Searching for the best lower bound from a fixed number of operators: the π electrons of vinyl acetate with its C4–C5 bond stretched to 2.85 Å

Vinyl acetate (C₄H₆O₂, SMILES C=COC(C)=O, with its heavy atoms numbered from the left), with its C4–C5 bond stretched from 1.50 to 2.85 Å. Bond lengths in Å: C1–C2 1.32; C4–O6 1.20. We keep 6 electrons in 5 atom-centred combinations of RHF/6-31G orbitals, and freeze the other 40. They are 1 = p(C1), 2 = p(C2), 3 = p(O3), 4 = p(C4), 5 = p(O6).

Let a_p and b_p remove an up and a down electron from orbital p, and E_pq = a_p†a_q + b_p†b_q. Then H = Σ h_pq E_pq + ½ Σ (pq|rs) (E_pq E_rs − δ_qr E_ps) is defined by these rounded integrals, with h_pq = h_qp and (pq|rs) = (qp|rs) = (rs|pq). Any others are set to zero. That can drop small repulsion integrals. With that and the rounding, this H is only a model of the active space. Energies are in millihartree.
h11 = −1387, h22 = −1769, h33 = −2321, h44 = −1775, h55 = −1898, h12 = −132, h13 = 6, h14 = 2, h15 = 2, h23 = −113, h24 = −4, h25 = −3, h34 = −112, h35 = 1, h45 = −157
(11|11) = 607, (11|22) = 333, (11|33) = 213, (11|44) = 143, (11|55) = 129, (22|22) = 633, (22|33) = 336, (22|44) = 212, (22|55) = 190, (33|33) = 818, (33|44) = 344, (33|55) = 224, (44|44) = 654, (44|55) = 371, (55|55) = 818
(12|12) = 6, (23|23) = 3, (34|34) = 3, (45|45) = 5
(11|12) = −11, (11|13) = 5, (11|23) = −3, (22|12) = −13, (22|23) = −2, (33|12) = −5, (33|13) = 5, (33|23) = −9, (33|34) = −11, (33|35) = 8, (33|45) = −5, (44|12) = −3, (44|14) = 2, (44|34) = −5, (44|45) = −5, (55|12) = −2, (55|15) = −2, (55|25) = −4, (55|34) = −5, (55|35) = 8, (55|45) = −15

E₀ is the lowest energy of this finite-basis H for 6 electrons with total spin 0. ⟨H⟩ is linear in the moments γ_pq = ⟨E_pq⟩ and Γ(pq|rs) = ⟨E_pq E_rs⟩ − δ_qr γ_ps, the spin-free one- and two-electron reduced density matrices (RDMs). As H is real, we can take the state to be real, with γ_pq = γ_qp and Γ(pq|rs) = Γ(rs|pq) = Γ(qp|sr). Minimizing ⟨H⟩ over all values of the moments that meet a chosen set of necessary conditions is a semidefinite program, and gives a lower bound (the variational 2-RDM method, or bootstrap).

Our operators are the excitations E_pq, the triplet excitations M_pq = √6 b_p†a_q, the singlet pairs S_pq = b_q a_p + b_p a_q, the triplet pairs T_pq = √6 a_q a_p, the hole pairs S† and T†, and c_p = √2 a_p and c†. The square roots only clear fractions. Averaging a state over all directions of its spin leaves γ and Γ unchanged, so we always do so, for trial states too. Then γ and Γ determine the averages of our operators' products. Normal ordering gives
⟨M_pq†M_rs⟩ = 3δ_pr γ_qs − Γ(qp|rs) − 2Γ(qs|rp)
⟨S_pq†S_rs⟩ = Γ(pr|qs) + Γ(ps|qr)
⟨c_p†c_q⟩ = γ_pq
For holes, replace γ_pq by 2δ_pq − γ_pq, and add 2δ_pq w_rs + 2δ_rs w_pq − δ_ps w_rq − δ_rq w_ps to each Γ(pq|rs), where w = δ − γ.

The N-representability conditions that we impose are:
- Sum rules, two for the number of electrons and one for the total spin: Σ γ_pp = 6, Σ_r Γ(pq|rr) = 5γ_pq and Σ_r Γ(pr|rq) = −γ_pq.
- Box bounds: 0 ≤ γ_pp ≤ 2, 0 ≤ Γ(pp|qq) ≤ 4, and any other γ is within ±1 and Γ within ±2.
- ⟨A†A⟩ ≥ 0 for each single operator A above.
- The square O†O has ⟨O†O⟩ ≥ 0 for every real combination O of the operators in a chosen basis, so that their moment matrix ⟨A†B⟩ is positive semidefinite. It has a block for each type of operator, and the constant 1 counts as type E. Complete blocks give the P (S, T), Q (S†, T†) and G (E, M) conditions.

This H is small enough to diagonalize, so we do that first. To make a trial state, we take the main kets of the exact lowest state, and optimize and round their amplitudes. This trial state, which we don't normalize, gives an upper bound. In its kets, pq creates the singlet pair a_p†b_q† + a_q†b_p†, and pp creates a_p†b_p†.
ψ = 50|12 33 55⟩ + 40|12 33 45⟩ + 34|11 33 55⟩ + 31|22 33 55⟩ + 28|11 33 45⟩ + 25|22 33 45⟩ + 17|12 34 55⟩ + 14|12 33 44⟩ − 13|12 35 44⟩ − 12|13 22 55⟩ + 12|22 34 55⟩ + 11|11 34 55⟩ − 11|13 22 45⟩ + 10|11 33 44⟩ + 9|11 23 55⟩ + 8|11 23 45⟩ − 8|11 35 44⟩ + 8|22 33 44⟩ − 8|22 35 44⟩ − 4|13 22 44⟩ − 4|14 33 55⟩ + 3|11 23 44⟩ + 3|12 44 55⟩ − 3|14 22 55⟩ + 2|11 24 55⟩ − 2|11 25 44⟩ + 2|15 22 44⟩ + 2|15 33 44⟩ + 2|22 44 55⟩ − 2|24 33 55⟩
Its energy is U ≈ −7614.123, and its correlation energy, counted from the determinant of its most occupied natural orbitals, is 53. The orbitals hold 1.05, 1.01, 1.81, 0.71 and 1.42 electrons. By the gap we mean U minus the lower bound, and by a gain or loss a rise or fall of the lower bound. We also solve with complete blocks beforehand, and use that bound and E₀ to judge our progress and decide when to stop.

We start with these operators in the basis:
Complete blocks: S, T
The bound is then −8373.

We may add 12 operators, and want the smallest gap. We first choose them greedily. At each step we look for single operators or small groups that would rule out the current minimizer, and shortlist them, mainly by cheap estimates that use ψ. We try each candidate by solving again, and keep the one that raises the bound most per operator. Those that we show or work through are picked afterwards: the winner, and a sample that favours large gains and violations. Choices are made before rounding, and ties or very near ties are broken arbitrarily. Gains, losses and computed bounds follow from the rounded gaps, so a very small gain or loss shows as zero. Moments, matrix entries, weights and other diagnostics are each rounded from unrounded values, so they can disagree in the last digits, or show as zero when small. Numbers are computed in floating point unless they are called proved. Proved bounds are rounded outwards, and the windows between them come from the printed numbers, as do percentages. By the minimizer we mean the optimal moments, taken near their analytic centre if they aren't unique.

The dual solution is a certificate: it writes ⟨H⟩ as the bound plus nonnegative terms, such as weighted squares. A term's slack is its value in ψ, so the slacks add up to the gap and show where the bound, or ψ, falls short. In a tight certificate, an operator's square can therefore have a large weight only if the operator nearly annihilates ψ. A certificate's split into squares isn't unique, so squares that we quote in different places can come from different splits. If a square averages to −v at the minimizer, forcing it up to zero should raise the bound by about kv²/2, where k is its stiffness. A new operator often gains more than that, since it allows other squares too. One extra solve gives the stiffness of every square: 1/k = gᵀ(∇²Φ)⁻¹g, where g is the gradient of that average with respect to the independent moments, and Φ = −μ Σ log det is the interior-point solver's barrier, summed over the blocks and scalar inequalities, at the central path's point with μ = gap/200.

Step 1. The gap is 759. We try 23 candidates, and show 10.
Slack in each block or other part of the certificate, leaving out any that rounds to zero: single operators 303, S 290, T 166.
(a) The minimizer has Γ(45|55) = 0.05 (0.65 in ψ; coefficient −30 in ⟨H⟩, counting every term with this moment), Γ(55|55) = 0.10 (0.90 in ψ), γ44 = 1.02, γ45 = 0.99, γ55 = 1.05, Γ(44|55) = 0.14 and Γ(45|54) = −0.07. For O = S45† + S55†,
⟨O†O⟩ = [2 − γ44 − γ55 + Γ(44|55) + Γ(45|54)] + [4 − 4γ55 + 2Γ(55|55)] + 2[2Γ(45|55) − 2γ45] = 0.00 + 0.00 − 3.76 = −3.76, against 0.41 in ψ.
Adding S45† and S55† would give the enlarged matrix the lowest eigenvalue −1.9, whose eigenvector's square has stiffness 140, which suggests a gain of 253. They gain 234.
(b) The minimizer has Γ(44|45) = 0.03 (0.23 in ψ; coefficient −10 in ⟨H⟩) and Γ(44|44) = 0.04. For O = S44† + S45†,
⟨O†O⟩ = [4 − 4γ44 + 2Γ(44|44)] + [2 − γ44 − γ55 + Γ(44|55) + Γ(45|54)] + 2[2Γ(44|45) − 2γ45] = 0.00 + 0.00 − 3.84 = −3.84, against 0.05 in ψ.
Adding S44† and S45† would give eigenvalue −1.9 and stiffness 190, so we expect 343. They gain 260.
(c) The minimizer has Γ(13|53) = 1.11 (0.02 in ψ; coefficient 0 in ⟨H⟩) and Γ(23|54) = 1.57 (0.19 in ψ; coefficient 0 in ⟨H⟩). For A = M35, B = M24 and C = M13,
⟨A†A⟩ = 3γ55 − 2Γ(33|55) − Γ(35|53) = 0.08
⟨A†B⟩ = −2Γ(23|54) − Γ(24|53) = −2.57, ⟨B†B⟩ = 3γ44 − 2Γ(22|44) − Γ(24|42) = 0
⟨A†C⟩ = −3Γ(13|53) = −3.33, ⟨B†C⟩ = −2Γ(12|43) − Γ(13|42) = −2.65, ⟨C†C⟩ = 3γ33 − 2Γ(11|33) − Γ(13|31) = 2.60
So O = A + 0.9B + 0.8C has ⟨O†O⟩ = −12, against 1.5 in ψ.
Adding M13, M24 and M35 would give eigenvalue −4.9 and stiffness 3.3, so we expect 40. They gain 63.
Gains from other candidates: M14 and M24 → 149; M14, M24 and M35 → 180; M41, M42 and M52 → 189; M41 and M52 → 122; M42 and M51 → 99; S11† and S12† → 238; T12† and T13† → 93.
We keep S44† and S45†. The operator S44† + 1.5 S45† puts an electron into the bonding combination of p(C4) and p(O6), φ4 + 1.5φ5 (where φ_p is orbital p), which already holds 1.96 electrons. So its square averages to only 0.070 in ψ, against 1.5 for S44† alone. The new certificate has S44† in the square of S44† + 0.92 S45†, with weight 86, and its cross terms with S44† supply all of the coefficient −314 of γ45 in ⟨H⟩.

Step 2. The gap is 499. We try 22 candidates, and show 8.
Slack by part: single operators 138, S 174, S† 8, T 179.
(a) The minimizer has γ34 = 0.90 (0.40 in ψ; coefficient −224 in ⟨H⟩) and γ44 = 1.12 (0.71 in ψ). For A = S34† and B = S44†,
⟨A†A⟩ = 2 − γ33 − γ44 + Γ(33|44) + Γ(34|43) = 0
⟨A†B⟩ = −2γ34 + 2Γ(34|44) = −1.63, ⟨B†B⟩ = 4 − 4γ44 + 2Γ(44|44) = 0.35
So O = A + 0.9B has ⟨O†O⟩ = −2.7, against 0.51 in ψ.
Adding S34† would give eigenvalue −1.5 and stiffness 28, so we expect 32. It gains 59.
(b) The minimizer has Γ(45|55) = 0.01 (0.65 in ψ; coefficient −30 in ⟨H⟩), Γ(55|55) = 0.00 (0.90 in ψ), γ44 = 1.12, γ45 = 0.52, γ55 = 1.00, Γ(44|55) = 0.45 and Γ(45|54) = 0.08. For O = S55† + 0.8 S45†,
⟨O†O⟩ = [4 − 4γ55 + 2Γ(55|55)] + 0.64[2 − γ44 − γ55 + Γ(44|55) + Γ(45|54)] + 1.6[2Γ(45|55) − 2γ45] = 0.00 + 0.26 − 1.63 = −1.37, against 0.19 in ψ.
Adding S55† would give eigenvalue −0.87 and stiffness 31, so we expect 12. It gains 30.
(c) The minimizer has γ23 = 0.90 (0.24 in ψ; coefficient −226 in ⟨H⟩), γ34 = 0.90 (0.40 in ψ; coefficient −224 in ⟨H⟩), γ22 = 1.13, γ24 = −0.12 and γ33 = 1.74. For O = c3† + 0.5 c2† + 0.5 c4†,
⟨O†O⟩ = [2 − γ33] + 0.25[2 − γ22] + 0.25[2 − γ44] − γ23 − γ34 − 0.5γ24 = 0.26 + 0.22 + 0.22 − 0.90 − 0.90 + 0.06 = −1.04, against 0.11 in ψ.
Adding c2†, c3† and c4† would give eigenvalue −0.69 and stiffness 2300, so we expect 548, except that a gain can't exceed the gap. They gain 194.
Gains from other candidates: M15 and M25 → 63; S23† → 5; S24† → 2; S35† → 22; T14†, T23† and T34† → 113.
We keep c2†, c3† and c4†. To see why c3† and c4† go together, note that c3†|12 34 55⟩ = −c4†|12 33 55⟩. These kets have amplitudes 17 and 50 in ψ, so they cancel in c3† + 0.34 c4†. Its square averages to 0.071 in ψ, against 0.19 for c3† alone. The new certificate has c4† in the square of c3† + 0.42 c4† + 0.37 c2†, with weight 254, and its cross terms with c4† supply −212 of the coefficient −224 of γ34 in ⟨H⟩.

Step 3. The gap is 305. We try 22 candidates, and show 8.
Slack by part: single operators 140, S 91, S† 8, T 58, c† 8.
Terms with most slack, taking at most one from each block: the square of S45 − 0.83 S44 + 0.05 S55 + … with weight 84 has 54; the square of S11† with weight 84 has 43.
(a) The minimizer has γ44 = 1.14 (0.71 in ψ), Γ(24|54) = −0.53 (0.01 in ψ; coefficient 0 in ⟨H⟩), γ22 = 1.19, γ55 = 1.06, Γ(22|55) = 1.70, Γ(25|52) = −0.21 and Γ(44|44) = 0.48. For O = S44† + 0.7 S25†,
⟨O†O⟩ = [4 − 4γ44 + 2Γ(44|44)] + 0.49[2 − γ22 − γ55 + Γ(22|55) + Γ(25|52)] + 2.8Γ(24|54) = 0.40 + 0.61 − 1.48 = −0.47, against 1.6 in ψ.
Adding S25† would give eigenvalue −0.63 and stiffness 8.0, so we expect 2. It gains 1.
(b) The minimizer has γ55 = 1.06 (1.42 in ψ) and Γ(24|55) = −0.87 (0.02 in ψ; coefficient 0 in ⟨H⟩). For A = M25, B = M15 and C = M45,
⟨A†A⟩ = 3γ55 − 2Γ(22|55) − Γ(25|52) = 0
⟨A†B⟩ = −2Γ(12|55) − Γ(15|52) = −2.76, ⟨B†B⟩ = 3γ55 − 2Γ(11|55) − Γ(15|51) = 0.73
⟨A†C⟩ = −2Γ(24|55) − Γ(25|54) = 1.75, ⟨B†C⟩ = −2Γ(14|55) − Γ(15|54) = 1.45, ⟨C†C⟩ = 3γ55 − 2Γ(44|55) − Γ(45|54) = 1.91
So O = A + 0.9B − 0.6C has ⟨O†O⟩ = −7.4, against 1.1 in ψ.
Adding M15, M25 and M45 would give eigenvalue −3.4 and stiffness 4.3, so we expect 25. They gain 44.
(c) The minimizer has Γ(11|12) = −0.01 (0.48 in ψ; coefficient −22 in ⟨H⟩) and Γ(12|21) = −0.20 (0.59 in ψ; coefficient 6 in ⟨H⟩). For A = S12†, B = S11† and C = S22†,
⟨A†A⟩ = 2 − γ11 − γ22 + Γ(11|22) + Γ(12|21) = 0.02
⟨A†B⟩ = −2γ12 + 2Γ(11|12) = −1.99, ⟨B†B⟩ = 4 − 4γ11 + 2Γ(11|11) = 0
⟨A†C⟩ = −2γ12 + 2Γ(12|22) = −1.57, ⟨B†C⟩ = 2Γ(12|12) = −0.05, ⟨C†C⟩ = 4 − 4γ22 + 2Γ(22|22) = 0
So O = A + 0.8B + 0.6C has ⟨O†O⟩ = −5.1, against 0.01 in ψ.
Adding S11†, S12† and S22† would give eigenvalue −2.7 and stiffness 13, so we expect 47. They gain 158, and separately they gain 0, 0 and 0.
Gains from other candidates: M15 and M25 → 42; S11† and S12† → 101; S55† → 25; c1† → 41; c1† and c5† → 42.
We keep S11†, S12† and S22†. The operator S12† + S22† puts an electron into the bonding combination of p(C1) and p(C2), φ1 + φ2, which already holds 1.92 electrons. So its square averages to only 0.14 in ψ, against 1.3 for S12† alone. The new certificate has S12† in the square of S11† + 0.99 S12† + 0.68 S22† + …, with weight 36, and its cross terms with S12† supply −239 of the coefficient −264 of γ12 in ⟨H⟩.

In tables, O combines the new operators, and perhaps some already in the basis, so that its square has a negative average at the minimizer.

Steps 4 to 7, showing only what we keep:
step | gap | add | O | ⟨O†O⟩ | in ψ | gain
4 | 146.5 | S55† | S55† − 0.7 S44† | −0.95 | 0.25 | 54.7
5 | 91.8 | S34† | S34† + 0.7 S44† | −1.0 | 0.24 | 20.6
6 | 71.2 | S23† | S23† + 0.7 S22† | −0.66 | 0.16 | 20.7
7 | 50.5 | S33† | S33† − 0.7 S44† − 0.7 S45† | −1.5 | 0.02 | 10.4

With 12 operators added, the bound is −7654.2 and the gap is 40.1.

Later choices can make earlier ones redundant, so we next try swaps. We take out each of the added operators in turn, try up to 20 likely others in its place, and list the best of them. For up to seven rounds we make the best swap, unless it gains very little. After the first round, a table may show only the best swap and a random sample of the others.

Swap 1. The gap is 40.1.
Terms with most slack: the square of T34† with weight 49 has 6; the square of S22 − 0.85 S55 − 0.82 S34 + 0.8 S45 + … with weight 8.3 has 5; the square of T23† with weight 26 has 5.
take out | gap without it | put in | gap then
S11† | 128.3 | c1† | 117.6
S12† | 226.8 | S13† | 200.5
S22† | 106.3 | S24† | 98.8
S23† | 69.4 | S24† | 53.9
S33† | 50.5 | S24† | 41.1
S34† | 68.9 | S24† | 57.3
S44† | 151.1 | c5† | 128.2
S45† | 235.2 | S35† | 211.5
S55† | 96.9 | c5† | 84.3
c2† | 78.1 | S24† | 62.7
c3† | 78.1 | S24† | 62.7
c4† | 72.8 | S24† | 60.8
These swaps would gain very little, if anything, so we stop.

A greedy search favours the blocks that it has already opened. So for each block that lacks more than 5 operators at the start, we also try filling it first, and using the others only once it stops gaining. In both stages we undo any last steps that gain little per operator. These are the operators picked, with the gap after each:
Block E first: E22 and E44 → 689; E11 → 527; E55 → 406; E31 → 356; E35 → 313; E24 → 277.4; E32 → 243.5; E41 → 215.2; E21 → 182.7; the constant → 151.7; E42 → 133.3.
Block M first: M42 and M52 → 603; M32 → 550; M41 and M51 → 477; M15 and M25 → 392; M21, M31 and M35 → 289.5; M45 → 256.6; M34 → 229.4.
Block S† first: S44† and S45† → 499; S11†, S12†, S22† and S23† → 259.0; S55† → 197.7; S34† → 116.7; S33† → 78.1; S24† → 62.7; S35† → 49.0; S13† → 33.2.
Block T† first: T12† and T13† → 666; T24† → 595; T15† and T23† → 529; T14† → 513; S44† and S45† → 252.9; S11† and S12† → 189.1; S55† → 153.7; S34† → 108.4.
We also try a beam search, with a tighter shortlist. It extends each basis by only its most promising candidates, and keeps the best four such bases of each size, counting those with equal gaps as one. It picks these, with the gap after each: S11† and S12† → 521; S44† and S45† → 383; S55† → 310; S34† → 238.7; S22† → 195.6; S23† → 116.7; S33† → 78.1; S13† → 62.8; S35† → 44.8; S24† → 33.2.

We can also work downwards, by completing blocks and then repeatedly dropping the new operators that the certificate needs least, until few enough are left:
blocks completed | new operators | gap with them all | left after pruning | gap
E | 26 | 17.99 | 1, E11, E12, E21, E22, E23, E34, E43, E44, E45, E54, E55 | 142.6
S† | 15 | 25.23 | S11†, S12†, S13†, S22†, S23†, S24†, S33†, S34†, S35†, S44†, S45†, S55† | 33.2
all | 86 | 2.558 | E22, E23, E25, E34, E35, E44, E54, E55, S11†, S12†, S45†, S55† | 212.0
We also try completing block M, but even that doesn't beat the greedy choice, so we don't prune it.

The best choice that we kept is S11†, S12†, S13†, S22†, S23†, S24†, S33†, S34†, S35†, S44†, S45† and S55†, with a gap of 33.2 against the greedy 40.1. It has 9 operators in common with the greedy choice.

Completing every block, which gives all of P, Q and G, would leave a gap of 2.558. Adding the T1 and T2 conditions as well, ⟨O†O + OO†⟩ ≥ 0 for every cubic O, would leave 1.756.

The sum-of-squares certificate for the conditions that we chose, rounded to rational numbers and verified in exact arithmetic, proves E₀ ≥ −7647.4. These are some of its main squares:
weight | operator | slack
77 | S44 − 0.53 S34 − 0.48 S45 + 0.14 S55 + … | 0.6
76 | S34† + 0.5 S44† + 0.16 S24† + 0.14 S45† + … | 1.0
71 | S11 − 0.66 S12 + 0.31 S23 + 0.14 S45 + … | 1.9
53 | S22 − 0.68 S23 − 0.54 S12 + 0.3 S13 + … | 1.6
49 | S45 − 0.8 S55 − 0.52 S34 + 0.2 S33 + … | 2.1
17 | S34 + 0.69 S23 − 0.66 S24 − 0.55 S35 + … | 3.0
Note that S44|12 33 44⟩ = S45|12 33 45⟩. These kets have amplitudes 14 and 40 in ψ, so they cancel in S44 − 0.35 S45. Its square averages to 0.12 in ψ, against 0.30 for S44 alone.

With the trial state, we have proved −7647.4 ≤ E₀ ≤ −7614.1, a window of 33.3, or 63% of ψ's correlation energy. Our earlier diagonalization gave E₀ ≈ −7615.9, so the lower bound is off by 31.5 and the upper by 1.8.